Casimir inequalities for a spin-½ Heisenberg strip with four sites and one triangle per cell

Each cell n ∈ ℤ has spins aₙ, bₙ, cₙ and dₙ of length ½ (ħ = 1), and

H = Σₙ [3 (aₙ·bₙ + aₙ·cₙ + bₙ·cₙ + dₙ·dₙ₊₁) + 2 cₙ·dₙ].

Bound the ground-state energy per cell, e, in exact rationals by adding angular momenta.

Bounds and percentage ranges are rounded outwards (lower ends down, upper ends up). The gap and percentages come from the printed bounds.

Averaged over n, let x = ⟨aₙ·bₙ⟩, y = ⟨aₙ·cₙ + bₙ·cₙ⟩/2, z = ⟨cₙ·dₙ⟩ and u = ⟨dₙ·dₙ₊₁⟩, so that e = 3x + 6y + 2z + 3u. A block here is two groups of spins, with one coupling inside each and one between them. The pairs in a group of total length A add up to [A(A + 1) − Σs(s + 1)]/2, and groups of lengths A ≥ B have a scalar product in [−B(A + 1), AB]. A block's lowest level, averaged over its images under the lattice's symmetries, is a linear inequality on the means, and a linear program combines these.

Single bonds give x ≥ −3/4, y ≥ −3/4, z ≥ −3/4 and u ≥ −3/4, so e ≥ −9/4 − 9/2 − 3/2 − 9/4 = −21/2 = −10.5.

Blocks of three spins:
- (a₁ + b₁ + c₁)² ≥ 3/4 (spin ½ or more) puts its three pairs' sum at or above (3/4 − 3×3/4)/2, so x + 2y ≥ −3/4 (the last optimum had −9/4).
- d₂·(d₁ + c₂) ≥ −½×(1 + 1), so z + u ≥ −1 (was −3/2).
- d₂·(d₁ + d₃) ≥ −½×(1 + 1), so u ≥ −1/2 (was −3/4).
Then e = 3(x + 2y) + 2(z + u) + u ≥ −9/4 − 2 − 1/2 = −19/4 = −4.75. An optimal point is x = 1/4, y = −1/2, z = −1/2, u = −1/2.

Blocks of four spins:
- d₂·(d₁ + c₂ + d₃) ≥ −½×(3/2 + 1), so z + 2u ≥ −5/4 (was −3/2).
Then e = 3(x + 2y) + (z + u) + (z + 2u) ≥ −9/4 − 1 − 5/4 = −9/2 = −4.5. An optimal point is x = −3/4, y = 0, z = −3/4, u = −1/4. Such blocks of five or six gain nothing in x, y, z and u alone.

All two-group blocks of up to six among nine consecutive spins (ordered a₁, b₁, c₁, d₁, a₂, …), with 18 unknowns, stay at −9/2.

From above, take products of blocks in which two groups at full length are coupled to their least total spin. The projection theorem gives the moments, and a bond between blocks has their product. Periods of 1 and 2 cells were searched.
- Single spins, repeated every two cells: point a₁, c₁, a₂, d₂ up and b₁, d₁, b₂, c₂ down. Then x = −1/4, y = (−2×1/4 + 2×1/4)/4 = 0, z = −1/4 and u = −1/4, so e ≤ −2.
- Pairs, repeated every cell: couple a₁ with b₁ to a singlet, so that ⟨a₁·b₁⟩ = −3/4; likewise c₁ with d₁. Then x = −3/4, y = 0, z = −3/4 and u = 0, so e ≤ −15/4 = −3.75.
- Up to five spins, repeated every two cells: couple a₁ with b₁ to a singlet, so that ⟨a₁·b₁⟩ = −3/4; likewise a₂ with b₂; couple c₁ + d₂ (spin 1) with d₁ + c₂ (spin 1) to a singlet, so that, for example, ⟨c₁·d₁⟩ = −1/2. Then x = −3/4, y = 0, z = −1/2 and u = (−1/2 + 0)/2 = −1/4, so e ≤ −4.

Numerically, weighted clusters of 13 spins certify e ≥ −4.312 (0.2 s for the best cluster tried), and a matrix-product state of bond dimension 32 certifies e ≤ −4.235 (0.9 s). The gap between the rational bounds −9/2 and −4 is 0.500, about 12% of |e| ≈ 4.235. By the numerical bounds, the rational lower bound's own error is 37 to 53% of that gap.

The matrix-product state has x = −0.750, y = 0.000, z = −0.535 and u = −0.305 (uncertified). Its excess over −9/2, which includes its own error, is the sum of each inequality's slack times its multiplier:

inequality | slack | multiplier | product
x + 2y ≥ −3/4 | 0.000 | 3 | 0.000
z + u ≥ −1 | 0.160 | 1 | 0.160
z + 2u ≥ −5/4 | 0.105 | 1 | 0.105

These products, from the rounded means, add up to 0.265.

With coupling J on the x, y and u bonds, e = Jx + 2Jy + 2z + Ju. The inequalities above give:

J | optimal x, y, z, u | e ≥
0 to 4 | −3/4, 0, −3/4, −1/4 | −3/2 − J
4 to 8 | −3/4, 0, −1/4, −1/2 | −1/2 − (5/4)J